Ground-state bootstrap of a double well coupled to three harmonic modes

On the whole of ℝ⁴, with ħ = 1, H = ½(p_x² + p_y² + p_z² + p_w²) + V and
  V = 0.25(x² − 2)² + 0.25(y − x)² + (z − x)² + 0.25(w − x²/2)².
Bound the ground energy E₀ on both sides.

Bounds, including derived ones, are rounded outwards (lower ones down, upper ones up). Widths, growth factors and percentages come from the printed numbers, and keep two significant digits.

Expanded, V = 0.3125x⁴ − 0.25x²w + 0.25x² − 0.5xy − 2xz + 0.25y² + z² + 0.25w² + 1. The ground state is invariant under (x, y, z) → (−x, −y, −z). The partial derivatives of V are
  V_x = 1.25x³ − 0.5xw + 0.5x − 0.5y − 2z
  V_y = −0.5x + 0.5y
  V_z = −2x + 2z
  V_w = −0.25x² + 0.5w
Stationarity, ⟨[H, O]⟩ = 0, gives
  O = xp_x: ⟨p_x²⟩ = 1.25⟨x⁴⟩ − 0.5⟨x²w⟩ + 0.5⟨x²⟩ − 0.5⟨xy⟩ − 2⟨xz⟩
  O = yp_y: ⟨p_y²⟩ = −0.5⟨xy⟩ + 0.5⟨y²⟩
  O = zp_z: ⟨p_z²⟩ = −2⟨xz⟩ + 2⟨z²⟩
  O = wp_w: ⟨p_w²⟩ = −0.25⟨x²w⟩ + 0.5⟨w²⟩
  O = p_w: −0.25⟨x²⟩ + 0.5⟨w⟩ = 0
  O = xp_y − yp_x: −1.25⟨x³y⟩ + 0.5⟨xyw⟩ − 0.5⟨x²⟩ + 0.5⟨y²⟩ + 2⟨yz⟩ = 0
So E₀ = ⟨ε⟩, with ε = 0.9375x⁴ − 0.625x²w + 0.5x² − xy − 4xz + 0.5y² + 2z² + 0.5w² + 1.

Every state has ⟨O†O⟩ ≥ 0, and the ground state also has ⟨O†[H, O]⟩ ≥ 0, as O cannot lower its energy. For O = ∂_x + W, with a polynomial W, these are ⟨P⟩ ≥ 0 and ⟨N⟩ ≥ 0, where
  P = xV_x + W² − W_x, N = ½V_xx − 2WV_x + 0.5|∇W|², and likewise in the other variables.

From below:
  O = ∂_x + 1.3x − 0.33y − 0.84z: P₁ = 1.25x⁴ − 0.5x²w + 2.19x² − 1.358xy − 4.184xz + 0.1089y² + 0.5544yz + 0.7056z² − 1.3
  O = ∂_y − 0.33x + 0.58y − 0.17z: P₂ = 0.1089x² − 0.8828xy + 0.1122xz + 0.8364y² − 0.1972yz + 0.0289z² − 0.58
  O = ∂_z − 0.84x − 0.17y + 1.1z: P₃ = 0.7056x² + 0.2856xy − 3.848xz + 0.0289y² − 0.374yz + 3.21z² − 1.1
  O = ∂_w + 0.69w − 0.35x²: P₄ = 0.1225x⁴ − 0.733x²w + 0.9761w² − 0.69
  ε − 0.5P₁ − 0.5P₂ − 0.5P₃ − 0.5P₄ = 0.25125x⁴ − 0.0085x²w − 1.00225x² − 0.0224xy − 0.0401xz + 0.0129y² + 0.0084yz + 0.02775z² + 0.01195w² + 2.835
This equals 1.77 + Σ vᵀGv, where the positive pivots of G's Gaussian elimination show that it is a sum of squares:
  v = (w, x², 1), G = [0.01195, −0.00425, 0; −0.00425, 0.25125, −0.511125; 0, −0.511125, 1.065], pivots ≈ 0.012, 0.25, 0.019
  v = (z, y, x), G = [0.02775, 0.0042, −0.02005; 0.0042, 0.0129, −0.0112; −0.02005, −0.0112, 0.02], pivots ≈ 0.028, 0.012, 7.7×10⁻⁵
Hence E₀ ≥ 1.77.

Give weight 1 to x and weight 2 to y, z, w and each momentum. Both conditions, for all O up to a total weight, and stationarity, for products of two such O, form a semidefinite program in the moments. Its least and greatest ⟨H⟩ bound E₀, and its duals are checked exactly. The width between the bounds is relative to the zero-point energy, E₀ − min V ≈ 2.47.

constraints | free moments | lower | upper | width | seconds
⟨V⟩ with position moments only | 10 | 0 | none | — | 0.01
weight 2, without ⟨O†[H, O]⟩ ≥ 0 | 8 | 1.83 | none | — | 0.02
weight 2 (10 operators) | 8 | 1.83 | 2.64 | 0.33 | 0.04
weight 3 (18 operators) | 24 | 2.396 | 2.62 | 0.091 | 0.08
weight 4 (54 operators) | 66 | 2.46571 | 2.4712 | 0.0022 | 1
weight 5 (90 operators) | 176 | 2.465941 | 2.465985 | 1.8×10⁻⁵ | 9

Trial states give E₀ ≤ 2.69 (Hartree product) and E₀ ≤ 2.465958 (26 oscillator states a variable). The bootstrap's upper bound passes the first at weight 2.

With constraints left out at weight 4, each bound's distance from the opposite end of the best interval, [2.465941, 2.465958], grows by the factor in brackets:

restriction | lower | upper
no product of two momenta | 2.4574 (×35) | 2.508 (×8.0)
⟨O†O⟩ only to weight 3 | 2.4637 (×9.1) | 2.505 (×7.4)
no O of weight 4 acts on x | 2.423 (×170) | 2.61 (×27)
no O of weight 4 acts on y | 2.4634 (×10) | 2.492 (×5.0)
no O of weight 4 acts on z | 2.4629 (×12) | 2.500 (×6.5)

The same constraints bound other means. The further columns are uncertified.

mean of | certified at weight 4 | a loose optimum at weight 2, without ⟨O†[H, O]⟩ ≥ 0 | Hartree product state
w | [0.5823, 0.5920] | 1.01 | 0.74
x² | [1.164, 1.184] | 2.024 | 1.47
y² | [1.513, 1.546] | 2.28 | 1.96
z² | [1.276, 1.302] | 2.09 | 1.60
w² | [1.118, 1.131] | 1.73 | 1.25
xy | [0.886, 0.914] | 1.68 | 1.25
z²w² | [1.669, 1.718] | not fixed | 2.00
y²w² | [1.897, 1.958] | not fixed | 2.45
x⁴ | [2.532, 2.593] | 4.099 | 3.27

The loose optimum has ⟨x⁴⟩/⟨x²⟩² = 1.00, as if |x| took a single value, while the true ratio is in [1.80, 1.92]. O = x + 0.75y + 0.72z + 0.11xw − 0.1x³ has zero mean, ⟨O[H, O]⟩ ≤ 0.8539 and ⟨O²⟩ ≥ 5.7529, so E₁ − E₀ ≤ 0.149 (diagonalization gives 0.124). A Gaussian with variances 0.21, 0.71, 0.35 and 0.71, centred at (1.1, 1.1, 1.1, 0.74), gives E₀ ≤ 2.702, above the best upper bound by 9.6% of the zero-point energy.